The first gap of a non-separable two-dimensional optical lattice, without searching the zone

An atom in the infinite continuum has H = −(∂x² + ∂y²) + V, of period 2π in each coordinate, with

V = −0.5 C₁ − 0.6 C₂ − 0.05 C₃ + 0.3 C₄ + 0.2 C₅
C₁ = cos x
C₂ = cos y
C₃ = cos 2x
C₄ = cos x cos y
C₅ = cos 3x cos y

All quantities are dimensionless, and Eₙ(k) is the nth Bloch level. Bound Δ = min E₂(k) − max E₁(k).

Bounds are rounded outwards (lower ones down, upper ones up). Percentages and bounds on Δ come from the printed numbers.

First compare with separable potentials. For factors in [−1, 1], a product falls short of 1 by at most the sum of their shortfalls, and is at most the mean of their squares. Both bounds are exact at the origin:

−1 + cos x + cos y ≤ C₄ ≤ 1/2 + (1/4) cos 2x + (1/4) cos 2y
−1 + cos 3x + cos y ≤ C₅ ≤ 1/2 + (1/4) cos 6x + (1/4) cos 2y
V ≥ V₋ = −0.5 − 0.2 cos x − 0.05 cos 2x + 0.2 cos 3x − 0.1 cos y
V ≤ V₊ = 0.25 − 0.5 cos x + 0.025 cos 2x + 0.05 cos 6x − 0.6 cos y + 0.125 cos 2y

Their bands are sums of one-dimensional bands, whose edges are periodic or antiperiodic levels. Leaving out the constants:

axis | V₋: band 1 starts above | V₋: band 2 starts above | V₊: band 1 ends below
x | −0.023 | 0.343 | −0.024
y | −0.005 | 0.298 | −0.074

So E₁ ≤ 0.25 − 0.024 − 0.074 = 0.152 and, exciting along y, E₂ ≥ −0.5 − 0.023 + 0.298 = −0.225. These bounds overlap, so they don't decide whether there is a gap.

Next put walls at x, y = ±π. Every Bloch state is allowed by free (Neumann) walls, and every state within hard (Dirichlet) walls obeys any Bloch condition. So at all k, E₂ is at least the second free level N₂, and E₁ at most the first hard level D₁. The box's states separate by parity. Term by term V ≥ −(0.5×1 + 0.6×1 + 0.05×1 + 0.3×1 + 0.2×1) = −1.65, and subdividing the cell proves V ≥ v = −0.894.

The factor cosⁿ(x/2) vanishes on the walls, and has ⟨−∂x²⟩ = n²/(8n − 4) and ⟨cos hx⟩ = n!²/[(n − h)!(n + h)!]. The product with n = 1 and 1 has kinetic energy 1/4 + 1/4, and ⟨C₁⟩ = 1/2, ⟨C₂⟩ = 1/2, ⟨C₃⟩ = 0, ⟨C₄⟩ = 1/4 and ⟨C₅⟩ = 0. So D₁ ≤ 0.025.

N₂ is the least of the second all-even free level and the other parities' lowest ones. To see how one is bounded, take the lowest that is odd only in x.

function | kinetic energy t | mean square
f₁ = sin(x/2) | 0.25 | 1/2
f₂ = sin(x/2) cos y | 1.25 | 1/4
f₃ = sin(3x/2) | 2.25 | 1/2
f₄ = sin(3x/2) cos y | 3.25 | 1/4
f₅ = sin(x/2) cos 2y | 4.25 | 1/4
f₆ = sin(5x/2) | 6.25 | 1/2
f₇ = sin(3x/2) cos 2y | 6.25 | 1/4
f₈ = sin(5x/2) cos y | 7.25 | 1/4
f₉ = sin(5x/2) cos 2y | 10.25 | 1/4
f₁₀ = sin(7x/2) | 12.25 | 1/2
f₁₁ = sin(7x/2) cos y | 13.25 | 1/4
f₁₂ = sin(7x/2) cos 2y | 16.25 | 1/4

C₁f₁ = −(1/2) f₁ + (1/2) f₃
C₂f₁ = f₂
C₃f₁ = −(1/2) f₃ + (1/2) f₆
C₄f₁ = −(1/2) f₂ + (1/2) f₄
C₅f₁ = −(1/2) f₈ + (1/2) f₁₁
Vf₁ = 0.25 f₁ − 0.75 f₂ − 0.225 f₃ + 0.15 f₄ − 0.025 f₆ − 0.1 f₈ + 0.1 f₁₁
C₁f₂ = −(1/2) f₂ + (1/2) f₄
C₂f₂ = (1/2) f₁ + (1/2) f₅
C₃f₂ = −(1/2) f₄ + (1/2) f₈
C₄f₂ = −(1/4) f₁ + (1/4) f₃ − (1/4) f₅ + (1/4) f₇
C₅f₂ = −(1/4) f₆ − (1/4) f₉ + (1/4) f₁₀ + (1/4) f₁₂
Vf₂ = −0.375 f₁ + 0.25 f₂ + 0.075 f₃ − 0.225 f₄ − 0.375 f₅ − 0.05 f₆ + 0.075 f₇ − 0.025 f₈ − 0.05 f₉ + 0.05 f₁₀ + 0.05 f₁₂

Orthogonal to f₁ and f₂, H ≥ t + v ≥ 2.25 − 0.894 = 1.356. So E = 0.23 is a lower bound if the Schur complement of H − E on f₁ and f₂ is nonnegative. Each other function lowers that by at most the product of its couplings over t + v − E, which leaves 1/2 × [[a, b], [b, c]], with
a = 0.27 − 0.050625/1.126 − 0.01125/2.126 − 0.000625/5.126 − 0.005/6.126 − 0.005/12.126 ≥ 0.218
c = 0.635 − 0.005625/1.126 − 0.0253125/2.126 − 0.0703125/3.126 − 0.0053125/5.126 − 0.0003125/6.126 − 0.00125/9.126 − 0.0025/11.126 − 0.00125/15.126 ≥ 0.594
|b| = |−0.375 + 0.016875/1.126 + 0.016875/2.126 − 0.00125/5.126 − 0.00125/6.126| ≤ 0.353
As a > 0 and ac ≥ b², this level is at least 0.23. That is above the −0.225 from V₋.

In large bases of sines and cosines, Ritz's method and a Schur complement, with V ≥ −0.894 on the omitted functions, give:

walls | first function | its energy | lowest level | second level
free | 1 | 0 | [−0.231, −0.230] | [0.798, 0.799]
free | sin(y/2) | 0.55 | [0.328, 0.329] | –
free | sin(x/2) | 0.5 | [0.24988, 0.24989] | –
free | sin(x/2) sin(y/2) | 1.125 | [0.998, 0.999] | –
hard | cos(x/2) cos(y/2) | 0.025 | [−0.01483, −0.01482] | –

So N₂ ≥ 0.24988, from the sin(x/2) level, D₁ ≤ −0.01482, and Δ ≥ 0.26470. Conversely, E₂ ≤ 0.24989 at k = (1/2, 0) and E₁ ≥ −0.01483 at (1/2, 1/2), so Δ ≤ 0.26472. Reflected in the walls, a box's states are Bloch states, and here the walls lose nothing within the precision. Smaller bases, with at least one function for each level, fall short of that upper bound on Δ as follows.

kinetic energy up to | free functions | N₂ ≥ | D₁ ≤ | Δ ≥ | relative shortfall | time
1 | 6 | −0.13 | 0.03 | −0.16 | 160% | 33 ms
2.5 | 13 | 0.2475 | −0.0137 | 0.2612 | 1.3% | 74 ms
5 | 22 | 0.2497 | −0.0139 | 0.2636 | 0.42% | 36 ms
10 | 39 | 0.24986 | −0.01440 | 0.26426 | 0.17% | 63 ms
20 | 71 | 0.24988 | −0.01482 | 0.26470 | 0.0076% | 43 ms

Moving one pair of walls to 0 and 2π gives N₂ ≥ −0.119 and D₁ ≤ 0.305 for x; N₂ ≥ −0.142 and D₁ ≤ 0.396 for y. Each of these fails to separate the bands.